Contact forces on a line: energy bounds for AAAABB with masses 1 : 1

Particles on a continuous line, at zero total momentum, have H = Σpᵢ²/2mᵢ − Σgᵢⱼ δ(xᵢ − xⱼ), with ħ = 1, masses m_A = 1 and m_B = 1, and couplings g_AA = 1, g_AB = 4 and g_BB = 1. Like particles are bosons. Bound the bottom E of the spectrum of AAAABB, and test its stability.

Bounds given as decimals are rounded outwards (lower ones down, upper ones up), and decimal values of ε down. Percentages come from the printed numbers.

Pairs. If the kinetic energy is shared out as Σaᵢⱼpᵢⱼ², with pᵢⱼ conjugate to xᵢ − xⱼ, each attractive pair contributes at least −g²/4a. With μ the reduced mass, the naive a = 1/(10μ) drops the pairs' overall motion, and Hall and Post's a = (mᵢ + mⱼ)/(2μΣm) does not. Their optimized version also mixes spectators' momenta into each pᵢⱼ (particles are numbered alphabetically). Percentages are gaps to the best upper bound, relative to its size.
The attractive pairs AA, AB and BB get a = (1/5, 1/5, 1/5) and E ≥ 6 × (−5/4) + 8 × (−20) − 5/4 = −675/4 (169%), or a = (1/3, 1/3, 1/3) and E ≥ 6 × (−3/4) + 8 × (−12) − 3/4 = −405/4 (61%). With p₁₂ = (p₁ − p₂)/2, p₁₅ = (p₁ − p₅)/2 − (2/19)(p₂ + p₃ + p₄) − (1/38)p₆ and p₅₆ = (p₅ − p₆)/2, the shares can be a = (0.14078, 0.49026, 0.11996), rounded down, and E ≥ −78.02 (24%).

Orderings. Cut space into the orderings of the particles, and split each contact's g into shares y and y′ for the two orderings that meet there. In one ordering, give the particles numbers u that step up by y from left to right. Completing the squares |∂ᵢΨ + 2mᵢuᵢΨ|², with Σmu shifted to 0, absorbs those shares and leaves the energy ε = −2[Σmu² − (Σmu)²/Σm], so E ≥ min ε. One choice is y = g/2. Another is Barta's, 2mᵢuᵢ = −∂ᵢ ln ψ for ψ = exp(−Σκᵢⱼ|xᵢ − xⱼ|) with κ = μg, and then ε is ψ's local energy. Mirror images are counted together.
Here κ = 1/2 (AA), 2 (AB) and 1/2 (BB).
ordering | ε for y = g/2 | 2mu from ψ | its ε
AAAABB | −107/4 | −11/2, −9/2, −7/2, −5/2, 15/2, 17/2 | −395/4
AAABAB | −311/4 | −11/2, −9/2, −7/2, 7/2, 3/2, 17/2 | −299/4
AAABBA | −179/4 | −11/2, −9/2, −7/2, 7/2, 9/2, 11/2 | −251/4
AABAAB | −299/4 | −11/2, −9/2, −1/2, 1/2, 3/2, 17/2 | −251/4
AABABA | −455/4 | −11/2, −9/2, −1/2, 1/2, 9/2, 11/2 | −203/4
AABBAA | −203/4 | −11/2, −9/2, −1/2, 1/2, 9/2, 11/2 | −203/4
ABAAAB | −239/4 | −11/2, −9/2, −1/2, 1/2, 3/2, 17/2 | −251/4
ABAABA | −371/4 | −11/2, −9/2, −1/2, 1/2, 9/2, 11/2 | −203/4
BAAAAB | −131/4 | −17/2, −3/2, −1/2, 1/2, 3/2, 17/2 | −299/4
Halving is limited by AABABA, where u = (0, 1/2, 5/2, 9/2, 13/2, 17/2) and E ≥ −2[565/4 − (45/2)²/6] = −455/4 (81%). Barta's choice is limited by AAAABB, and gives E ≥ −395/4 (57%).

Best shares. Maximizing min ε, with y + y′ ≥ g at each contact, is a convex problem, whose solution is rounded here. The last column compares its multipliers with the orderings' probabilities in the best one-term trial state, each rounded so that they add up to 1.
ordering | y | ε | probability
AAAABB | 0.5, 0.5, 0.5, 3.76, 0.5 | −63.18 | 0.102 / 0.079
AAABAB | 0.5, 0.5, 2.71, 0.24, 2.51 | −63.37 | 0.124 / 0.111
AAABBA | 0.5, 0.5, 3.07, 0.5, 1.49 | −63.37 | 0.143 / 0.148
AABAAB | 0.5, 1.75, 1.29, 0.5, 2.77 | −63.16 | 0.135 / 0.131
AABABA | 0.5, 2.01, 0.93, 1.7, 1.23 | −63.24 | 0.158 / 0.175
AABBAA | 0.5, 2.3, 0.5, 2.3, 0.5 | −63.47 | 0.078 / 0.088
ABAAAB | 0.85, 2.25, 0.5, 0.5, 2.96 | −63.21 | 0.130 / 0.131
ABAABA | 1.04, 1.99, 0.5, 1.99, 1.04 | −63.36 | 0.078 / 0.088
BAAAAB | 3.15, 0.5, 0.5, 0.5, 3.15 | −63.34 | 0.052 / 0.049
So E ≥ −63.47, and with six decimals in y, E ≥ −63.29 (0.88%, 0.1 s).

Upper bounds. The state exp(−Σ c × gap between neighbours) is continuous if each rate c depends only on the two groups that the gap separates, and an ordering then has weight Π1/c, as does its mirror image.
Barta's ψ has c = 11/2 (A|AAABB), 17/2 (B|AAAAB), 10 (AA|AABB), 10 (AB|AAAB), 16 (BB|AAAA), 27/2 (AAA|ABB) and 21/2 (AAB|AAB), and the weighted mean of its ε gives E ≤ −61.94. Rates (5.9, 7.9, 10, 10, 14, 13, 11) give −62.48, and a sum of six such terms gives −62.74 (7.0 s).

Result. The same method bounds the fragments, whose energies are the break-up thresholds. For the whole cluster, −63.29 ≤ E ≤ −62.74. The thresholds obey E(AAABB) ≥ −41.54, E(AAAAB) ≥ −27.70, E(AABB) + E(AA) ≥ −23.98 and E(AAAB) + E(AB) ≥ −21.67, and the rest are no lower than the last, so AAAABB is stable by at least 21.